Overlapping pair projectors on a graph of six sites and seven bonds

Each site has d states, and Pᵢⱼ projects two sites on the pair state (i,j) = Σₖ|kk⟩/√d. Enclose the lowest eigenvalue E₀ of
  (a) H = −P₁₂ − P₁₃ − P₂₃ − P₃₄ − P₃₅ − P₄₅ − P₅₆, with d = 3
  (b) H = −P₁₂ − P₁₃ − P₂₃ − 2P₃₄ − 2P₃₅ − P₄₅ − P₅₆, with d = 3
  (c) H = −2P₁₂ − 2P₁₃ − 2P₂₃ − 2P₃₄ − 3P₃₅ − 2P₄₅ − 2P₅₆, with d = 3

Bounds, including intermediate ones, are rounded outwards (lower ones down, upper ones up). Percentages come from the rounded numbers as printed.

(a) Giving each term its own lowest eigenvalue, E₀ ≥ −7. Two projectors that share a site obey PP′P = P/d², so their ranges overlap by 1/d. Divide each bond's coupling into weights w for its two ends. Around one site, Σ wP is then at most the top eigenvalue of the Gram matrix with diagonal w and other entries √(ww′)/d. That matrix is diagonal plus rank one, so a number λ, no less than any w, is at least that eigenvalue if Σ w/(dλ − (d − 1)w) ≤ 1. Split −H into the left sides of
  (1/2)P₁₂ + (1/2)P₁₃ ≤ 2/3, as 0.5/1 + 0.5/1 = 1
  (1/2)P₁₂ + (1/2)P₂₃ ≤ 2/3, as 0.5/1 + 0.5/1 = 1
  (1/2)P₁₃ + (1/2)P₂₃ + P₃₄ + (1/2)P₃₅ ≤ 1.34, as 0.5/3.02 + 0.5/3.02 + 1/2.02 + 0.5/3.02 ≤ 0.9918
  (1/2)P₃₅ + P₄₅ + P₅₆ ≤ 1.46, as 0.5/3.38 + 1/2.38 + 1/2.38 ≤ 0.9883
So E₀ ≥ −62/15 ≥ −4.1334.

For an upper bound, take 3a + b + c with a = (1,2)(3,4)(5,6), b = (1,2)(3,5)(4,6), c = (1,3)(2,4)(5,6). Two such products, drawn together, form loops, and overlap by d^(loops − pairs). Pᵢⱼ multiplies that by 1 if i and j are an odd number of steps apart on a loop, by 1/d if an even number, and by 1/d² if on different loops. So
  ⟨a|H|a⟩ = −(3 + 4/9) = −31/9
  ⟨a|b⟩ = 1/3, ⟨a|H|b⟩ = −(1/3)(4 + 1/3 + 2/9) = −41/27
  ⟨a|c⟩ = 1/3, ⟨a|H|c⟩ = −(1/3)(4 + 1/3 + 2/9) = −41/27
  ⟨b|H|b⟩ = −(2 + 5/9) = −23/9
  ⟨b|c⟩ = 1/9, ⟨b|H|c⟩ = −(1/9)(5 + 2/3) = −17/27
  ⟨c|H|c⟩ = −(2 + 5/9) = −23/9
and ⟨H⟩ = [9·(−31/9) + 6·(−41/27) + 6·(−41/27) − 23/9 + 2·(−17/27) − 23/9]/[9 + 6·(1/3) + 6·(1/3) + 1 + 2·(1/9) + 1] = −1501/411 ≤ −3.6520.

Hence −4.1334 ≤ E₀ ≤ −3.6520, a gap of 17% of the trial energy's depth below the spectrum's mean (at −7/9). Numerically (uncertified) E₀ ≈ −3.8372, so the lower bound has 62% of the slack.

(b) Term by term, E₀ ≥ −9. Split −H into the left sides of
  (1/2)P₁₂ ≤ 0.5
  (1/2)P₁₂ ≤ 0.5
  P₁₃ + P₂₃ + 2P₃₄ + (3/2)P₃₅ ≤ 2.88, as 1/6.64 + 1/6.64 + 2/4.64 + 1.5/5.64 ≤ 0.9982
  (1/2)P₃₅ + P₄₅ + P₅₆ ≤ 1.46, as 0.5/3.38 + 1/2.38 + 1/2.38 ≤ 0.9883
So E₀ ≥ −5.34.

For an upper bound, take 2a + b with a = (1,2)(3,4)(5,6), b = (1,2)(3,5)(4,6). So
  ⟨a|H|a⟩ = −(4 + 5/9) = −41/9
  ⟨a|b⟩ = 1/3, ⟨a|H|b⟩ = −(1/3)(6 + 1/3 + 2/9) = −59/27
  ⟨b|H|b⟩ = −(3 + 6/9) = −11/3
and ⟨H⟩ = [4·(−41/9) + 4·(−59/27) − 11/3]/[4 + 4·(1/3) + 1] = −827/171 ≤ −4.8362.

Hence −5.34 ≤ E₀ ≤ −4.8362, a gap of 13% of the trial energy's depth below the spectrum's mean (at −1). Numerically E₀ ≈ −4.9976, so the lower bound has 68% of the slack.

(c) Term by term, E₀ ≥ −15. Split −H into the left sides of
  P₁₂ + (1/2)P₁₃ ≤ 1.1, as 1/1.3 + 0.5/2.3 ≤ 0.9867
  P₁₂ + (1/2)P₂₃ ≤ 1.1, as 1/1.3 + 0.5/2.3 ≤ 0.9867
  (3/2)P₁₃ + (3/2)P₂₃ + 2P₃₄ + (3/2)P₃₅ ≤ 3.29, as 1.5/6.87 + 1.5/6.87 + 2/5.87 + 1.5/6.87 ≤ 0.9958
  (3/2)P₃₅ + 2P₄₅ + 2P₅₆ ≤ 3.09, as 1.5/6.27 + 2/5.27 + 2/5.27 ≤ 0.9983
So E₀ ≥ −8.58.

For an upper bound, take 3a + 2b + c with a = (1,2)(3,4)(5,6), b = (1,2)(3,5)(4,6), c = (1,3)(2,4)(5,6). So
  ⟨a|H|a⟩ = −(6 + 9/9) = −7
  ⟨a|b⟩ = 1/3, ⟨a|H|b⟩ = −(1/3)(9 + 2/3 + 4/9) = −91/27
  ⟨a|c⟩ = 1/3, ⟨a|H|c⟩ = −(1/3)(8 + 2/3 + 5/9) = −83/27
  ⟨b|H|b⟩ = −(5 + 10/9) = −55/9
  ⟨b|c⟩ = 1/9, ⟨b|H|c⟩ = −(1/9)(11 + 4/3) = −37/27
  ⟨c|H|c⟩ = −(4 + 11/9) = −47/9
and ⟨H⟩ = [9·(−7) + 12·(−91/27) + 6·(−83/27) + 4·(−55/9) + 4·(−37/27) − 47/9]/[9 + 12·(1/3) + 6·(1/3) + 4 + 4·(1/9) + 1] = −530/69 ≤ −7.6811.

Hence −8.58 ≤ E₀ ≤ −7.6811, a gap of 15% of the trial energy's depth below the spectrum's mean (at −5/3). Numerically E₀ ≈ −8.0518, so the lower bound has 59% of the slack.